A screened interlayer exciton in a magnetic field

For layers 3 apart with screening length r₀ = 10, the attraction is modelled as v = ∫₀^∞ e^(−t) dt/√(r² + 9 + 100t²). In excitonic units the relative motion in the continuum plane has H = −½∇² + V, with V = −v + 0.00125r² for equal masses and zero pseudomomentum in a field B = 0.1. Enclose E, the second level with angular momentum m = 1.

Bounds are rounded outwards (lower ones down, upper ones up), and coefficients so as to lower each tangent and raise the parabola. Gaps and percentages come from the printed numbers.

On radial functions, with measure r dr, H = −½(d²/dr² + (1/r)d/dr) + 0.5/r² + V. Near 0, v ≈ 0.1565, and far out v ≈ 1/r − 104.5/r³. Since V ≥ −1/r, the Coulomb level with one node, n = 5/2, gives E ≥ −1²/(2·2.5²) = −2/25. V is convex in 1/r, so it lies above its tangent at r = 6.4, 0.1089 − 0.9815/r. Hence E ≥ 0.1089 − 0.9815²/(2·2.5²) ≥ 0.0318. V is concave in r², so it lies below the parabola −0.1056 + 0.001589r² that touches at r = 8.6. Its frequency is ω = √0.003178, so E ≤ −0.1056 + 4ω ≤ 0.1199.

Some values, each from the unrounded v:
r | r·v | V | tangent | parabola
0.2 | 0.0313 | −0.156 | −4.80 | −0.106
0.8 | 0.123 | −0.153 | −1.12 | −0.105
2 | 0.285 | −0.137 | −0.382 | −0.0992
4 | 0.474 | −0.0984 | −0.136 | −0.0802
6 | 0.593 | −0.0539 | −0.0547 | −0.0484
8 | 0.674 | −0.00424 | −0.0138 | −0.00390
10 | 0.732 | 0.0518 | 0.0108 | 0.0533
20 | 0.873 | 0.456 | 0.0598 | 0.530
40 | 0.952 | 1.98 | 0.0844 | 2.44

Temple's E ≥ ⟨H⟩ − variance/(ρ − ⟨H⟩) needs a floor ρ under all but two levels of m = 1. The tangent at r = 7.8, with n = 7/2, gives 0.1933 − 1.583²/(2·3.5²) ≥ 0.091, which is below E. Counting nodes in a staircase below V gives ρ = 0.214.

Lehmann's and Ritz's bounds from r (1 + αr)exp(−αr), with a geometric sequence of α chosen afresh in each row. The moments (uncertified) are Ritz's, and the variance is that of the mixture with the highest Temple bound. Gaps are relative to the last ⟨v⟩.
functions | first α | ratio | ⟨r⟩ | ⟨v⟩ | variance | lower | upper | gap/⟨v⟩ | seconds, given the α
2 | 0.46 | 1.2 | 7.68 | 0.0949 | 0.0063 | 0.054 | 0.129 | 0.82 | 0.02
3 | 0.54 | 1.2 | 7.99 | 0.0910 | 0.0017 | 0.098 | 0.116 | 0.20 | 0.02
4 | 0.6 | 1.2 | 7.92 | 0.0909 | 6.9e-4 | 0.1057 | 0.1120 | 0.069 | 0.03
6 | 0.5 | 1.2 | 7.76 | 0.0914 | 1.3e-4 | 0.1088 | 0.1100 | 0.013 | 0.03
9 | 0.4 | 1.2 | 7.75 | 0.0914 | 8.4e-5 | 0.10951 | 0.10977 | 0.0028 | 0.03
13 | 0.3 | 1.2 | 7.75 | 0.0914 | 1.0e-6 | 0.1096983 | 0.1097076 | 1.0e-4 | 0.05
18 | 0.4 | 1.2 | 7.75 | 0.0914 | 4.0e-7 | 0.1097038 | 0.1097070 | 3.5e-5 | 0.06

So 0.1097038 ≤ E ≤ 0.1097070. Half of the variance comes from r < 1.9 with two functions, and from r < 12 with 18. Relative to ⟨v⟩, the earlier lower bounds fall short of the best upper one by 208% (Coulomb) and 85% (tangent).

Some low levels:
m, level | tangent | parabola | lower | upper
0, 1 | −0.1089 | −0.0681 | −0.074139 | −0.074137
1, 1 | −0.0326 | 0.0008 | −0.004851 | −0.004840
0, 2 | −0.0326 | 0.0621 | 0.051677 | 0.051684
2, 1 | 0.0318 | 0.0621 | 0.057605 | 0.057609
1, 2 | 0.0318 | 0.1199 | 0.109703 | 0.109707
0, 3 | 0.0318 | 0.1757 | 0.16327 | 0.16339
So 2p lies at least 0.0565 below 2s.